How much charge puts CaH²⁰⁺'s 2pπ level at −50?

An electron in ℝ³ has H = −½Δ − λ(20/r_A + 1/r_B) in atomic units, with A and B fixed 0.15 apart. 2pπ is the lowest level with axial angular momentum 1. We enclose the coupling λ at which its energy is −50.

Bounds are rounded outwards (lower ones down, upper ones up), and the denominator ⟨P·WP⟩ is rounded down. Gaps come from the printed bounds.

Put ξ = (r_A+r_B)/0.15, η = (r_B−r_A)/0.15 and ψ = (x+iy)e^(−0.75ξ)P(ξ,η), with AB along z. Times 2r_Ar_B, the equation becomes LP = λWP, with W = 3.15ξ + 2.85η ≥ 0.3 and
LP = −(ξ²−1)(P_ξξ − 1.5P_ξ) − 4ξ(P_ξ − 0.75P) − (1−η²)(P_ηη − 0.5625P) + 4ηP_η.
L is symmetric for the weight [(ξ²−1)(1−η²)]e^(−1.5ξ), under which ξ and η are independent, with ⟨ξ⟩ = 13/5, ⟨ξ²⟩ = 119/15, ⟨η²⟩ = 1/5, ⟨η⁴⟩ = 3/35, ⟨η⁶⟩ = 1/21, ⟨η⁸⟩ = 1/33 and ⟨η¹⁰⟩ = 3/143.

λ is the lowest eigenvalue of this problem, and Temple's bound needs a floor ρ under the second. The values of 1/λ are the eigenvalues of the attraction relative to −½Δ + 50. For one charge Z they are (1/10)Z times 1/2 (once), 1/3, 1/4, …, from hydrogen's levels at m = 1. By Weyl's inequality, the sum's second is at most A's second plus B's first. So 1/λ₂ ≤ (2)(1/3) + (1/10)(1/2), and ρ = 60/43 will do. Adding the two top ones already gives λ ≥ 20/21.

L acts as
L(1) = 0.5625 + 3ξ − 0.5625η²,
L(η) = 4.5625η + 3ξη − 0.5625η³,
L(η²) = −2 + 10.5625η² + 3ξη² − 0.5625η⁴,
L(η³) = −6η + 18.5625η³ + 3ξη³ − 0.5625η⁵,
so P = 16 + 11η + 4η² + η³ has LP = 1 + 48ξ + 44.1875η + 33ξη + 33.25η² + 12ξη² + 12.375η³ + 3ξη³ − 2.25η⁴ − 0.5625η⁵ and WP = 50.4ξ + 45.6η + 34.65ξη + 31.35η² + 12.6ξη² + 11.4η³ + 3.15ξη³ + 2.85η⁴.
Then ⟨P·LP⟩/⟨P·WP⟩ ≈ 2655.0483/2762.6080, the mean, is between 0.961065 and 0.961066, so λ ≤ 0.961066. The residual f = LP − 0.96WP is
1 − 0.384ξ + 0.4115η − 0.264ξη + 3.154η² − 0.096ξη² + 1.431η³ − 0.024ξη³ − 4.986η⁴ − 0.5625η⁵.
Averaged over η, f² is about 1.683 − 1.067ξ + 0.1780ξ², and its exact coefficients give ⟨f²⟩ ≤ 0.322. The variance is at most ⟨f²/W⟩/⟨P·WP⟩, and W ≥ 0.3 puts that under 0.322/(0.3×2762.6080) ≤ 0.000389. Temple's bound, mean − variance/(ρ − mean), is λ ≥ 0.961065 − 0.000389/(60/43 − 0.961066) ≥ 0.96016.

Goerisch's device recovers what W ≥ 0.3 wastes: for any polynomial w, ⟨f²/W⟩ ≤ 2⟨fw⟩ − ⟨Ww²⟩ + ⟨(f−Ww)²⟩/0.3. From 1.08 at w = 0, the best w of degrees (0,1) in ξ and η gives 1.07 (λ ≥ 0.960173), (1,2) gives 0.449 (λ ≥ 0.960690), (1,4) gives 0.227 (λ ≥ 0.960875), (2,6) gives 0.0996 (λ ≥ 0.960981) and (4,8) gives 0.0562 (λ ≥ 0.961018).

At w = 0, dropping any term but the 16 from 16 + 11η + 4η² + η³ leaves only λ ≤ 1.01 without 11η, [0.709, 0.965] without 4η² and [0.949, 0.962] without η³.

Lehmann's method maximizes Temple's bound over all P of given degrees in ξ and η, still with ρ = 60/43. The small w has the same degrees as P, and the large w, which the gap refers to, one more in ξ and two more in η. Each row raises whichever degree turns out to help more.
degrees | λ ≥ (small w) | λ ≥ (large w) | λ ≤ | gap/λ | time
(0,0) | none | 0.831 | 1.008 | 18% | 2 ms
(0,1) | 0.849 | 0.950 | 0.964 | 1.5% | 3 ms
(0,2) | 0.95445 | 0.96034 | 0.96114 | 0.083% | 4 ms
(0,3) | 0.96028 | 0.96090 | 0.96107 | 0.018% | 6 ms
(1,3) | 0.960887 | 0.961007 | 0.961049 | 0.0044% | 20 ms
(2,3) | 0.960972 | 0.961030 | 0.961048 | 0.0019% | 40 ms
(2,4) | 0.9610191 | 0.9610378 | 0.9610466 | 0.00092% | 50 ms
(3,4) | 0.9610384 | 0.9610436 | 0.9610464 | 0.00029% | 0.1 s
(4,4) | 0.96104345 | 0.96104539 | 0.96104633 | 9.8×10⁻⁵% | 0.3 s

By scaling, charges 20 and 1 at the distance 0.15λ have the energy (−50)/λ². By the virial theorem, distance times energy falls as they part, so CaH²⁰⁺ at 0.15 has 2pπ below (−50)/0.961047 ≤ −52.02.